An electron and two charges in a hard spheroid

Let r₁ and r₂ be the distances from z = −2 and z = 2 on the axis. An electron is kept to r₁ + r₂ < 8, with ψ = 0 on the boundary and H = −½∇² + 1/r₁ − 3/r₂, in effective atomic units. Enclose E, the lowest level with L_z = 2, in the 3D continuum.

Bounds are rounded outwards (lower ones down, upper ones up), as are the least and greatest ratios before they are added. Gaps come from the printed numbers.

Removing the wall and the repulsion gives E ≥ −1/2.

With ξ, η = (r₁ ± r₂)/4 and ψ = (x + iy)² f(ξ)g(η), 2r₁r₂(H − ε)ψ/ψ = α(ξ) + β(η), where
  αf = (1 − ξ²)f″ − 6ξf′ − (8εξ² + 8ξ)f,
  βg = (η² − 1)g″ + 6ηg′ + (8εη² − 16η)g.
For positive f and g that vanish at the wall, min α + min β ≥ 0 proves E ≥ ε, and max α + max β ≤ 0 proves E ≤ ε, since (H − ε)ψ/ψ then has one sign (Barta). Put ξ = 1 + t in f and η = 1 − 2t in g, with derivatives in t from now on. When a quotient's numerator and denominator are expanded in t^j(1 − t)^(n − j), it is a weighted mean of the ratios of their coefficients.

At ε = 0.2:
  αf = −(2t + t²)f″ − (6 + 6t)f′ − (9.6 + 11.2t + 1.6t²)f, and a finite α needs f″(1) = −4f′(1),
  f = (1 − t)(5 − 7t + 4t² − t³) = 5 − 12t + 11t² − 5t³ + t⁴,
  α = (24 − 20.8t − 4t² + 12t³ + 4.8t⁴ + 1.6t⁵)/(5 − 7t + 4t² − t³),
  with ratios 24/5 ≈ 4.800, 99.2/18 ≈ 5.511, 152.8/26 ≈ 5.877, 115.2/19 ≈ 6.063, 53.6/7 ≈ 7.657, 17.6/1 ≈ 17.600.
  βg = −(t − t²)g″ − (3 − 6t)g′ − (14.4 − 25.6t − 6.4t²)g,
  g = 102 − 333t + 454t² − 326t³ + 124t⁴ − 20t⁵,
  β = (−469.8 + 1776.4t − 3163.6t² + 3385.6t³ − 2061.6t⁴ + 376t⁵ + 281.6t⁶ − 128t⁷)/(102 − 333t + 454t² − 326t³ + 124t⁴ − 20t⁵),
  with ratios −469.8/102 ≈ −4.606, −1512.2/381 ≈ −3.969, −2371/598 ≈ −3.965, −2229.4/519 ≈ −4.296, −1070.2/270 ≈ −3.964, −351/83 ≈ −4.229, −57/14 ≈ −4.071, −3.4/1 ≈ −3.400.
Since 4.80 − 4.61 > 0, E ≥ 0.2.

At ε = 0.5:
  αf = −(2t + t²)f″ − (6 + 6t)f′ − (12 + 16t + 4t²)f,
  f = (1 − t)(5 − 6t + 2t²) = 5 − 11t + 8t² − 2t³,
  α = (6 − 4t + 4t² − 8t³ − 8t⁴)/(5 − 6t + 2t²),
  with ratios 6/5 ≈ 1.200, 20/14 ≈ 1.429, 28/14 ≈ 2.000, 12/6 ≈ 2.000, −10/1 ≈ −10.000.
  βg = −(t − t²)g″ − (3 − 6t)g′ − (12 − 16t − 16t²)g,
  g = 78 − 206t + 203t² − 88t³ + 14t⁴,
  β = (−318 + 860t − 322t² − 1440t³ + 2176t⁴ − 1184t⁵ + 224t⁶)/(78 − 206t + 203t² − 88t³ + 14t⁴),
  with ratios −318/78 ≈ −4.077, −1048/262 ≈ −4.000, −792/343 ≈ −2.309, −488/224 ≈ −2.179, −246/78 ≈ −3.154, −48/14 ≈ −3.429, −4/1 ≈ −4.000.
Since 2.00 − 2.17 < 0, E ≤ 0.5.

Polynomials fitted to flatten α and β do better, and are checked exactly. Numerical solutions guide the fits and each ε. The ranges are taken at ε ≈ E, and gaps are relative to the rise 0.831 above the free level for charge 3. Degrees 2 and 3 gave no enclosure.
degree | range of α | range of β | lower | upper | relative gap | seconds
4 | 0.48 | 0.25 | 0.283 | 0.354 | 0.085 | 0.2
6 | 0.0074 | 0.0044 | 0.33077 | 0.33164 | 0.0010 | 0.1
8 | 1.3e-4 | 1.5e-5 | 0.331202 | 0.331214 | 1.4e-5 | 0.2
11 | 2.6e-7 | 8.4e-9 | 0.331207781 | 0.331207802 | 2.5e-8 | 0.2
α and β approach the separation constants 3.918 and −3.918 (uncertified).

Scaling the wall and both foci together:
focus's z | lower | upper
1.4 | 1.42653 | 1.42654
1.8 | 0.56879 | 0.56880
2 | 0.33120 | 0.33121
2.8 | −0.13060 | −0.13059